Five charged spinless bosons on a sphere around a monopole

Five charged spinless bosons move on a continuous sphere of radius R = 0.1 bohr, pierced evenly by two flux quanta (all Landau levels, no Zeeman term). In units of R and ħ²/mR², and with kinetic momenta π, H = Σ½πᵢ² + ΣV over ten pairs, with V = 0.1/r along the chord r. E is the lowest level with L = 3.

Bounds are rounded outwards (lower ones down, upper ones up); a tiny safety margin can shift even round values. Gaps come from the printed numbers.

Shells l = 1, 2, 3, 4, … have energies 0.5, 2.5, 5.5, 9.5, … This symmetry first occurs in the configuration (1)⁵, and has 1, 2, 5, 3, 4, 8, 4, … multiplets at kinetic energies 2.5, 4.5, 6.5, 7.5, 8.5, 9.5, 10.5, … So r ≤ 2 gives E ≥ 2.5 + 10 × 0.05 = 3.

In Legendre polynomials 1/r = ΣPₖ and r = 4/3 − (4/5)P₁ − (4/21)P₂ − (4/45)P₃ − … By exchange symmetry and angular momentum J, that state and the first of some other symmetries have these numbers of pairs.
pair | J | ⟨1/r⟩ = ⟨P₀⟩ + ⟨P₁⟩ + … | ⟨r⟩ | L = 3 | L = 1 | L = 5 | L = 0
(1)², symmetric | 0 | 1 − 1/2 + 1/10 = 3/5 | 12/7 | 3 | 14/3 | 0 | 7/3
(1)², symmetric | 2 | 1 + 1/4 + 1/100 = 63/50 | 198/175 | 7 | 16/3 | 10 | 11/3
(1)(2), symmetric | 1 | 1 − 1/5 − 1/5 + 3/35 = 24/35 | 32/21 | 0 | 0 | 0 | 14/5
(1)(2), symmetric | 3 | 1 + 7/15 + 3/35 + 1/245 = 1144/735 | 416/441 | 0 | 0 | 0 | 6/5
For L = 3, first order is 2.5 + 0.1 × (1.8000 + 8.8200), so E ≤ 3.563. Bazley's V ≥ Π(ΠV⁻¹Π)⁻¹Π, with Π projecting on this configuration, puts 1/⟨r⟩ for ⟨1/r⟩, giving 2.5 + 0.1 × (1.7500 + 6.1869) ≈ 3.294. The untouched levels start at 4.5, so E ≥ 3.293.

Projecting V + c on all products under a kinetic cut leaves the others above cut − 10c. For example 1/(V + 1.8) ≈ 0.528 − 0.0240P₁ − 0.0214P₂ − 0.0194P₃ − … Against Rayleigh–Ritz there, relative to the Coulomb shift 1.04:
cut | multiplets | c | lower | upper | gap | time
6.5 | 3 | 0.2 | 3.426 | 3.550 | 12% | 20 ms
8.5 | 11 | 0.4 | 3.466 | 3.545 | 7.6% | 50 ms
11.5 | 27 | 0.7 | 3.487 | 3.544 | 5.5% | 90 ms
14.5 | 70 | 1 | 3.499 | 3.543 | 4.2% | 0.22 s
18.5 | 153 | 1.4 | 3.507 | 3.543 | 3.5% | 0.61 s
22.5 | 309 | 1.8 | 3.512 | 3.542 | 2.9% | 3.0 s
At the last cut c = 0 would give 3.467. Altogether 3.512 ≤ E ≤ 3.542. In the trial state's main configurations, the projected (and trial) state has weight 0.994 (0.993) in (1)⁵ and 0.005 (0.006) in (1)⁴(2), and its pairs average P₁ ≈ 0.003 (0.001), P₂ ≈ 0.027 (0.025) and P₃ ≈ −0.003 (−0.003).

The same method encloses those other symmetries' lowest levels.
symmetry | first in | first order | lowest level | against E
L = 1 | (1)⁵ | 2.5 + 0.1 × (2.8000 + 6.7200) ≈ 3.452 | [3.415, 3.444] | 0.068 to 0.127 below
L = 5 | (1)⁵ | 2.5 + 0.1 × (12.6000) ≈ 3.760 | [3.678, 3.720] | 0.136 to 0.208 above
L = 0 | (1)⁴(2) | 4.5 + 0.1 × (1.4000 + 4.6200 + 1.9200 + 1.8678) ≈ 5.481 | [5.440, 5.474] | 1.898 to 1.962 above